Closed-form bounds for a C₁₃H₁₃ radical with one hexagon in the Hubbard model

The molecule is C₁₃H₁₃, with the SMILES [CH2]C(=C)C(C=C)=C1C=CC(=C)C=C1. Its 13 carbons, numbered in that order, have one π orbital each, and the 13 bonds are 1–2–3, 4–5–6, 7–8–9–10–11, 12–13, 2–4, 4–7, 7–13 and 10–12. The Hamiltonian is H = −t Σ hᵢⱼ + U Σ nᵢ↑nᵢ↓, where hᵢⱼ = Σσ (c†ᵢσ cⱼσ + h.c.) hops along a bond. Here t = 1 and U = 12, so energies are in units of t.

We bracket E₀, the lowest energy of this finite lattice model with 13 π electrons, from the bond graph and its spectrum. Working figures are rounded, while bounds come from interval arithmetic.

Bounds are rounded outwards (lower ones down, upper ones up), and working figures to the nearest. Gaps and percentages come from the printed bounds, and a percentage after “at least” is rounded down.

The graph is bipartite, with the seven atoms 1, 3, 4, 6, 8, 10 and 13 on one sublattice and six on the other, so by Lieb's theorem the ground state has spin 1/2. Its adjacency matrix A has one zero eigenvalue, and the others are ±x, where y = x² solves y⁶ − 13y⁵ + 61y⁴ − 129y³ + 126y² − 48y + 2 = 0. So x = 2.29693, 1.91827, 1.32445, 1.11486, 1 and 0.21737. Dropping the repulsion gives E₀ ≥ −2Σx ≥ −15.744.

At half filling the repulsion equals 6Σ(nᵢ − 1)². Shared equally among each atom's bonds, it leaves 13 dimers, whose lowest states are singlets at w/2 − √(w²/4 + 4), with w the mean of 12/degree over the two ends.

degrees | bonds | w | energy ≥
1 and 2 | 1 | 9 | −0.4245
1 and 3 | 3 | 8 | −0.4722
2 and 2 | 2 | 6 | −0.6056
2 and 3 | 5 | 5 | −0.7016
3 and 3 | 2 | 4 | −0.8285

These add up to −8.2173. Give each atom all of its repulsion and half of each hop. Its d neighbours act as one orbital with hopping √d/2, so that star's lowest energy is 3 − √(9 + d). With four of degree 1, five of degree 2 and four of degree 3, E₀ ≥ −4×0.1623 − 5×0.3167 − 4×0.4642 = −4.0895.

Langer and Mattis's bound splits H − 39 by spin, into two copies of Tσ + 3Σsᵢ(nᵢσ − ½), where Tσ is one spin's hopping and sᵢ = 2nᵢ,−σ − 1 = ±1 is conserved. With s the diagonal matrix of those signs, each is at least −½tr√(A² + 9 − 3(As + sA)). Changing sign on one sublattice reverses only the last term, so by concavity it can be dropped:
E₀ ≥ 39 − tr√(A² + 9) ≈ 39 − 2(3.7783 + 3.5609 + 3.2794 + 3.2005 + 3.1623 + 3.0079) − 3 = −3.9786, and the certified bound is E₀ ≥ −3.979.

For upper bounds, let the two spins fill the negative levels of −A with opposite staggered potentials ±Δ. At Δ = 5.8, with ω = √(x² + Δ²), each eigenvalue ±x contributes −x²/ω to the hopping energy and Δ/ω to the total staggered moment.

x | eigenvalues | ω | x²/ω | Δ/ω
2.29693 | 2 | 6.2383 | 0.8457 | 0.9297
1.91827 | 2 | 6.1090 | 0.6024 | 0.9494
1.32445 | 2 | 5.9493 | 0.2949 | 0.9749
1.11486 | 2 | 5.9062 | 0.2104 | 0.9820
1.00000 | 2 | 5.8856 | 0.1699 | 0.9855
0.21737 | 2 | 5.8041 | 0.0081 | 0.9993
0.00000 | 1 | 5.8000 | 0.0000 | 1.0000

The hopping energy is −4.2628, and the moment per atom is m = 0.97243. Each atom's double occupancy is (1 − mᵢ²)/4, and uneven moments only lower the total, so this spin-density wave's repulsion is at most 39(1 − m²) ≈ 2.1208, and E₀ ≤ −2.142. A self-consistent unrestricted determinant reaches −2.147, with |n↑ − n↓| = 0.99 (1, 3, 6, 11), 0.97 (5, 8, 9, 12, 13) and 0.96 (2, 4, 7, 10) on the atoms in brackets.

A product of singlets puts the six-electron ground state on the hexagon {7, 8, 9, 10, 12, 13} (at most −1.3998) and the two-electron one on 2–4 and 5–6 (6 − √40 = −0.3246 each), and leaves one electron on each of atoms 1, 3 and 11. The other five bonds average to zero, so E₀ ≤ −2.048.

With the unrestricted determinant, −3.979 ≤ E₀ ≤ −2.147, a gap of 85% of that state's binding energy from separate atoms. A matrix-product state of bond dimension 200 reaches −2.849, so at least 38% of that gap is on the upper side. The ground state is also a trial state at any other U′, with energy E₀ + (U′ − 12)D, where D = Σ⟨nᵢ↑nᵢ↓⟩. Langer and Mattis's bound is −6.385 at U′ = 6.5 and −1.857 at U′ = 27.5, so (−1.857 + 2.849)/15.5 ≤ D ≤ (−2.849 + 6.385)/5.5. The mean double occupancy D/13 therefore lies between 0.004 and 0.050.